Do 6fπ and 6hφ cross in LiHe⁴⁺?

An electron in ℝ³ has H = −½Δ − 3/r_A − 2/r_B in atomic units, with A and B fixed R apart. In ξ = (r_A+r_B)/R and η = (r_B−r_A)/R, the level 6fπ has axial angular momentum m = 1, 2 nodes in ξ and 2 nodes in η, and 6hφ has m = 3, no node in ξ and 2 nodes in η (the names are those of the united atom). Are their energies E(R) ever equal?

Bounds are rounded outwards (lower ones down, upper ones up). The column "apart by at least" and the percentage come from the printed bounds.

6fπ starts from charge 5's 6f as −25/72 − 0.003307R². 4pπ, 5dπ and 6fπ never cross, so at large R they end at −9/32 (n = 4 on A), −9/50 (n = 5 on A) and −1/8 (n = 4 on B) (in a tie B's state is lower, as it feels the larger neighbour), 6fπ with parabolic numbers n₁ = 2, n₂ = 0. There it is about −1/8 − 3/R + 18/R².
6hφ starts from charge 5's 6h as −25/72 − 0.0001079R². 4fφ, 5gφ and 6hφ never cross, so at large R they end at −9/32 (n = 4 on A), −9/50 (n = 5 on A) and −1/8 (n = 4 on B) (in a tie B's state is lower, as it feels the larger neighbour), 6hφ with parabolic numbers n₁ = 0, n₂ = 0. There it is about −1/8 − 3/R.
These series put 6fπ lower at small R and 6hφ lower at large R.

With E = −2p²/R², 2r_Ar_B(H−E) is the sum of X = −∂(ξ²−1)∂ + m²/(ξ²−1) + p²(ξ²−1) − 5Rξ on ξ > 1 and Y = −∂(1−η²)∂ + m²/(1−η²) + p²(1−η²) − Rη on |η| < 1. 6fπ pairs X's third eigenvalue α with Y's third β, and 6hφ the lowest with the third. As α + β grows with p and vanishes at the level, a level is above a trial energy exactly when its α + β > 0 there. On Laguerre and Legendre series, X and Y are diagonal plus a sum of squares. Dropping the squares beyond a cut gives exact floors under α and β, and zeroing the coefficients beyond it gives ceilings.
At R = 5 and p = 2.1, 6fπ has α ≤ −15.1 and β ≤ 14.6, so α + β ≤ −0.5; 6hφ has α ≥ −32.3 and β ≥ 32.8, so α + β ≥ 0.5. So 6fπ < −2(2.1/5)² < 6hφ.
At R = 9 and p = 3.65, 6fπ has α ≥ −19.2 and β ≥ 19.9, so α + β ≥ 0.7; 6hφ has α ≤ −39.6 and β ≤ 38.8, so α + β ≤ −0.8. So 6hφ < −2(3.65/9)² < 6fπ.
Hence they cross between 5 and 9. At 9, cuts at N Laguerre and L Legendre terms give:
N | L | 6hφ | 6fπ | apart by at least | time
4 | 4 | [−0.382, −0.332] | [−0.341, −0.315] | overlap | 6 ms
4 | 6 | [−0.3376, −0.3358] | [−0.3284, −0.3210] | 0.0074 | 6 ms
5 | 8 | [−0.3359, −0.3358] | [−0.3237, −0.3236] | 0.0121 | 6 ms

Bisecting [5, 9], with cuts that enclose each level to 1/30 of their difference before rounding:
R | 6fπ | 6hφ | lower | N, L (each the larger of the two levels')
7 | [−0.34250, −0.34249] | [−0.34323, −0.34320] | 6hφ | 6, 8
6 | [−0.3517, −0.3515] | [−0.3458, −0.3455] | 6fπ | 5, 7
6.5 | [−0.3472, −0.3470] | [−0.3446, −0.3445] | 6fπ | 5, 7
6.8 | [−0.34437, −0.34435] | [−0.34377, −0.34375] | 6fπ | 6, 8
6.9 | [−0.343429, −0.343428] | [−0.343490, −0.343487] | 6hφ | 6, 9
6.85 | [−0.34390, −0.34389] | [−0.34363, −0.34362] | 6fπ | 6, 8
6.88 | [−0.343615, −0.343614] | [−0.343544, −0.343542] | 6fπ | 6, 9
A crossing lies in [6.88, 6.9], a range of 0.29%. The product RE falls as R grows, by the virial theorem, so the energy there is between 6.9×(−0.34343)/6.88 ≥ −0.3445 and 6.88×(−0.34361)/6.9 ≤ −0.3426, using long cuts for 6fπ's floor at 6.9 and its ceiling at 6.88.

There, uncertified, 6fπ has kinetic energy 0.279, ⟨ξ⟩ = 2.05 and ⟨η⟩ = −0.13 in its eigenfunctions of X and Y, and 6hφ has 0.325, 2.20 and −0.02, so the slopes differ by 0.046/6.88 ≈ 0.0067.

Since RE falls, on a stretch [x, y] the difference 6fπ − 6hφ is at least (y × 6fπ's floor at y − x × 6hφ's ceiling at x)/y:
on [13.3, 15], (13.3×0.312 − 15×0.273)/15 ≥ 0.00364;
on [12.1, 13.3], (12.1×0.319 − 13.3×0.286)/13.3 ≥ 0.00421;
on [11.17, 12.1], (11.17×0.324 − 12.1×0.296)/12.1 ≥ 0.00309;
on [10.46, 11.17], (10.46×0.328 − 11.17×0.304)/11.17 ≥ 0.00315;
on [9.9, 10.46], (9.9×0.331 − 10.46×0.311)/10.46 ≥ 0.00227;
on [9.45, 9.9], (9.45×0.333 − 9.9×0.316)/9.9 ≥ 0.00186;
on [9.08, 9.45], (9.08×0.335 − 9.45×0.32)/9.45 ≥ 0.00188;
on [9, 9.08], (9×0.335 − 9.08×0.323)/9.08 ≥ 0.00904.
That excludes a crossing from 9 to 15.